Zero-point isotope shift between ⁷⁴Ge³⁵Cl and ⁷⁴Ge³⁷Cl

The ²Π state of ⁷⁴Ge³⁵Cl, not rotating and with electron spin ignored, is modelled in cm⁻¹ on the whole line by

H = −1.39184 d²/dx² + V, V = 30690y² − 600y³ + 3000y⁴ − 600y⁵, y = 1 − e⁻ˣ < 1.

Here x = 1.4(r − 2.175) for a bond length r in Å, and the reduced mass 23.739 u gives the kinetic coefficient K = 1.39184. V was fitted to CCSD(T)/def2-TZVPP energies from 1.98 to 2.52 Å (rms error 0.9 cm⁻¹ about its unrounded minimum) and made to keep a single well outside that range; the rounded numbers define H.

For ⁷⁴Ge³⁷Cl (reduced mass 24.6428 u) V is the same and K = 1.3408. With E(K) the lowest eigenvalue, bound Δ = E(1.39184) − E(1.3408), and the rms spread of r in ⁷⁴Ge³⁵Cl. All claims are about this model, not about experiment.

Bounds, including derived ones and any figure marked "at least", are rounded outwards (lower ones down, upper ones up). Percentages of Δ come from the printed bounds, and ⟨V⟩ is the printed upper bound less the kinetic energy.

Sturm's theorem gives V ≥ 30676(y − 3×10⁻⁵)² − 0.03, a Morse curve, so at each K used below

E(K) ≥ 0.99997√(30676K) − K/4 − 0.03.

This is 206.246 for ⁷⁴Ge³⁵Cl and 202.434 for ⁷⁴Ge³⁷Cl. The state exp(−px − be⁻ˣ) has kinetic energy Kp/2. For ⁷⁴Ge³⁵Cl, p = 148.08 and b = 148.6 give 103.051834 and ⟨V⟩ ≈ 103.372399, so E ≤ 206.424233, with energy variance 0.1632. For ⁷⁴Ge³⁷Cl, p = 150.88 and b = 151.4 give 101.149952 and ⟨V⟩ ≈ 101.458656, so E ≤ 202.608608, with energy variance 0.1531. From V ≥ 30700y² − 1, the next levels are at least 616 and 604.6. Temple's inequality subtracts 0.1632/409.58 and 0.1531/401.99, leaving the lower bounds 206.423834 and 202.608226.

Subtracting gives 3.63 ≤ Δ ≤ 4.00 with the Morse bound. But H is linear in K, so E(K) is concave, and the slope Δ/0.05104 lies between those of chords reaching a distance h further out on either side, to fictitious masses. Errors in E are then multiplied by 0.05104/h, while curvature costs more as h grows. With h = 0.2, the Morse formula gives E(1.59184) ≥ 220.543 and E(1.1408) ≥ 186.749, so

(220.543 − 206.424233)/0.2 ≤ Δ/0.05104 ≤ (202.608608 − 186.749)/0.2, or 3.60 ≤ Δ ≤ 4.05.

The table repeats this with three grades of bound on E, each also calculated at the fictitious masses. The last multiplies the trial state by a sextic in y (6 ms per mass), which gives [206.4240953, 206.4240954] and [202.6084755, 202.6084756] for the two real ones.

Δ from | Morse | Temple | Temple, 7 functions
subtraction | [3.63, 4.00] | [3.81522, 3.81601] | [3.8156197, 3.8156199]
h = 0.7 | [3.3, 4.6] | [3.3, 4.6] | [3.3, 4.6]
h = 0.2 | [3.60, 4.05] | [3.65, 4.01] | [3.65, 4.01]
h = 0.05 | [3.56, 4.07] | [3.74, 3.89] | [3.74, 3.89]
h = 0.01 | [2.8, 4.8] | [3.771, 3.861] | [3.773, 3.859]
h = 0.003 | [0.7, 6.9] | [3.771, 3.861] | [3.778, 3.854]

With the Morse bound, subtraction (9.7% of Δ) beats the best chords (12%, at h = 0.2). With Temple's, subtraction (0.021% of Δ) beats the best chords (2.4%, at h = 0.01). With 7 functions, subtraction (5.2×10⁻⁶% of Δ) beats the best chords (2.0%, at h = 0.003). The table's best ends give 3.8156197 ≤ Δ ≤ 3.8156199 cm⁻¹. The harmonic rule √30690·(√1.39184 − √1.3408) = 3.82492 is too high by at least 0.0092; less the Morse term 0.05104/4 it is 3.81216, too low by at least 0.0034.

The slope dE/dK is ⟨−d²/dx²⟩. Chords to K = 1.39184 ± 0.001, with 11 functions, put it between 74.05 and 74.078, so Heisenberg's inequality gives Var x ≥ 1/(4·74.078). In the other direction, the sum rule Σₙ(Eₙ − E₀)|x₀ₙ|² = 1.39184 gives Var x ≤ 1.39184/(E₁ − E₀). From V ≥ 30700y² − 1, E₂ ≥ 1023, and Lehmann's method with 10 functions proves E₁ − E₀ ≥ 410.892. Dividing by the scale 1.4 Å⁻¹, the rms spread of r in ⁷⁴Ge³⁵Cl lies in [4.1495, 4.1573] pm. A grid solution has 4.1536 pm, with 0.35% of the sum rule beyond n = 1 (both uncertified). The harmonic value 4.14481 pm is too low by at least 0.0046 pm.

Gaps and ratios use the printed bounds unless stated. Intermediate decimals and uncertified values are each rounded from full precision.